Heisenberg ring of four spins with a mode that stretches two bonds

With Pauli matrices X, Y, Z, and no cut-off on the quanta, whose energy is the unit,
H = h + a†a + gV(a + a†), g = 0.3,
h = 0.25(X₁X₂ + Y₁Y₂ + Z₁Z₂ + X₁X₄ + Y₁Y₄ + Z₁Z₄ + X₂X₃ + Y₂Y₃ + Z₂Z₃ + X₃X₄ + Y₃Y₄ + Z₃Z₄),
V = X₁X₄ + Y₁Y₄ + Z₁Z₄ + X₂X₃ + Y₂Y₃ + Z₂Z₃.
Enclose the lowest energy E.

Bounds, which may include a small safety margin, are rounded outwards (lower ones down, upper ones up). Gaps come from the printed numbers.

h has the lowest level −2.000. With |A|² = A†A, dropping |a + gV|² leaves h − 0.09V² ≥ −4.925, where
V² = 6 − 2(X₁X₄ + Y₁Y₄ + Z₁Z₄ + X₂X₃ + Y₂Y₃ + Z₂Z₃) + 2(X₁X₂X₃X₄ + X₁Y₂Y₃X₄ + X₁Z₂Z₃X₄ + Y₁X₂X₃Y₄ + Y₁Y₂Y₃Y₄ + Y₁Z₂Z₃Y₄ + Z₁X₂X₃Z₄ + Z₁Y₂Y₃Z₄ + Z₁Z₂Z₃Z₄).
The bound ignores the commutators
C = [h, V] = −0.5i(X₁Y₂Z₃ − X₁Z₂Y₃ − Y₁X₂Z₃ + Y₁Z₂X₃ + Z₁X₂Y₃ − Z₁Y₂X₃ − X₁Y₂Z₄ + X₁Z₂Y₄ + Y₁X₂Z₄ − Y₁Z₂X₄ − Z₁X₂Y₄ + Z₁Y₂X₄ + X₁Y₃Z₄ − X₁Z₃Y₄ − Y₁X₃Z₄ + Y₁Z₃X₄ + Z₁X₃Y₄ − Z₁Y₃X₄ − X₂Y₃Z₄ + X₂Z₃Y₄ + Y₂X₃Z₄ − Y₂Z₃X₄ − Z₂X₃Y₄ + Z₂Y₃X₄),
D = [V, C] = −4(X₁X₂ + Y₁Y₂ + Z₁Z₂ − X₁X₃ − Y₁Y₃ − Z₁Z₃ − X₂X₄ − Y₂Y₄ − Z₂Z₄ + X₃X₄ + Y₃Y₄ + Z₃Z₄) + 4(X₁X₂Y₃Y₄ + X₁X₂Z₃Z₄ − X₁Y₂X₃Y₄ − X₁Z₂X₃Z₄ − Y₁X₂Y₃X₄ + Y₁Y₂X₃X₄ + Y₁Y₂Z₃Z₄ − Y₁Z₂Y₃Z₄ − Z₁X₂Z₃X₄ − Z₁Y₂Z₃Y₄ + Z₁Z₂X₃X₄ + Z₁Z₂Y₃Y₄),
C†C = 6 − 2(X₁X₂ + Y₁Y₂ + Z₁Z₂ + X₁X₃ + Y₁Y₃ + Z₁Z₃ + X₁X₄ + Y₁Y₄ + Z₁Z₄ + X₂X₃ + Y₂Y₃ + Z₂Z₃ + X₂X₄ + Y₂Y₄ + Z₂Z₄ + X₃X₄ + Y₃Y₄ + Z₃Z₄) + 6(X₁X₂X₃X₄ + Y₁Y₂Y₃Y₄ + Z₁Z₂Z₃Z₄) + 2(X₁X₂Y₃Y₄ + X₁X₂Z₃Z₄ + X₁Y₂X₃Y₄ + X₁Y₂Y₃X₄ + X₁Z₂X₃Z₄ + X₁Z₂Z₃X₄ + Y₁X₂X₃Y₄ + Y₁X₂Y₃X₄ + Y₁Y₂X₃X₄ + Y₁Y₂Z₃Z₄ + Y₁Z₂Y₃Z₄ + Y₁Z₂Z₃Y₄ + Z₁X₂X₃Z₄ + Z₁X₂Z₃X₄ + Z₁Y₂Y₃Z₄ + Z₁Y₂Z₃Y₄ + Z₁Z₂X₃X₄ + Z₁Z₂Y₃Y₄).

Eigenstates have ⟨[H, Va]⟩ = ⟨(C − V)a − gV²⟩ = 0. Adding cg times this and its adjoint turns the square into |a + g(1 − c)V − gcC|², and leaves h − g²[(1 + c²)V² − c(1 − c)D + c²C†C]. Its lowest level, a lower bound on E for any c, is at least −4.890 at c = 0.02, −4.877 at 0.03, −4.859 at 0.05, −4.860 at 0.1 and −4.924 at 0.15 (near the best of eleven values tried, 10 ms in all). For c = 0.05 the operator is
h − 0.090225V² + 0.004275D − 0.000225C†C = −0.5427 + 0.23335(X₁X₂ + Y₁Y₂ + Z₁Z₂ + X₃X₄ + Y₃Y₄ + Z₃Z₄) + 0.01755(X₁X₃ + Y₁Y₃ + Z₁Z₃ + X₂X₄ + Y₂Y₄ + Z₂Z₄) + 0.4309(X₁X₄ + Y₁Y₄ + Z₁Z₄ + X₂X₃ + Y₂Y₃ + Z₂Z₃) − 0.1818(X₁X₂X₃X₄ + Y₁Y₂Y₃Y₄ + Z₁Z₂Z₃Z₄) + 0.01665(X₁X₂Y₃Y₄ + X₁X₂Z₃Z₄ + Y₁Y₂X₃X₄ + Y₁Y₂Z₃Z₄ + Z₁Z₂X₃X₄ + Z₁Z₂Y₃Y₄) − 0.01755(X₁Y₂X₃Y₄ + X₁Z₂X₃Z₄ + Y₁X₂Y₃X₄ + Y₁Z₂Y₃Z₄ + Z₁X₂Z₃X₄ + Z₁Y₂Z₃Y₄) − 0.1809(X₁Y₂Y₃X₄ + X₁Z₂Z₃X₄ + Y₁X₂X₃Y₄ + Y₁Z₂Z₃Y₄ + Z₁X₂X₃Z₄ + Z₁Y₂Y₃Z₄).

The adiabatic bound works with the coordinate q = (a + a†)/2 instead. The zero-point energy of an oscillator of frequency κ gives a†a ≥ (1 − κ²)q² − (1 − κ)/2, and what is left can be minimized at each q. The lowest level of h + 0.6qV is concave in q, so it lies above its chords, and its slope is at most 3.6 in size. At q = −2.4, −2, …, 2.4 it is at least −3.451, −2.987, −2.531, −2.093, −1.704, −1.501, −2.001, −3.178, −4.531, −5.93, −7.346, −8.771, −10.2. With κ = 0.1 the worst piece is −1.646 − 3.5625q + 0.99q² − 0.45, at q ≈ 1.799, so E ≥ −5.301. A finer and wider grid gives −5.300 at κ = 0.1, and a coherent state at q = 1.8 gives E ≤ −4.817.

Ritz gives −3.090 with 1 quantum, −3.765 with 2, −4.455 with 4, −4.802 with 8 and −4.8226779 with 16. From below, E ≥ x if every 16×16 pivot Fₙ = h + n − x − (n + 1)g²VFₙ₊₁⁻¹V is positive, where a completed square shows Fₙ ≥ n/2 for large n. With that and Ritz at 31 quanta, E is in [−4.8226786, −4.8226785] (60 ms). Relative to the shift from h's level (≈ 2.82) the gaps are 3.6% (square), 1.3% (commutator) and 17% (adiabatic).

uncertified means | h | V² | D | C†C
lowest level at c = 0 | −1.81 | 34.61 | 22.59 | 48.00
at c = 0.05 | −1.74 | 35.22 | 17.07 | 48.00
Ritz state, with ⟨a†a⟩ ≈ 3.2 | −1.65 | 35.69 | 10.54 | 48.00

As g varies, with the lower bounds on the left:
g | square | commutator (c) | adiabatic (κ) | E | coherent state
0.075 | −2.161 | −2.137 (0.2) | −2.369 (0.65) | [−2.121, −2.120] | −2.102
0.15 | −2.671 | −2.605 (0.15) | −2.955 (0.3) | [−2.564, −2.563] | −2.537
0.225 | −3.583 | −3.501 (0.1) | −3.914 (0.15) | [−3.462, −3.461] | −3.449
0.3 | −4.925 | −4.859 (0.05) | −5.300 (0.1) | [−4.823, −4.822] | −4.817
0.45 | −8.889 | −8.844 (0.03) | −9.320 (0.05) | [−8.828, −8.827] | −8.826
0.6 | −14.520 | −14.491 (0.02) | −14.982 (0) | [−14.482, −14.481] | −14.471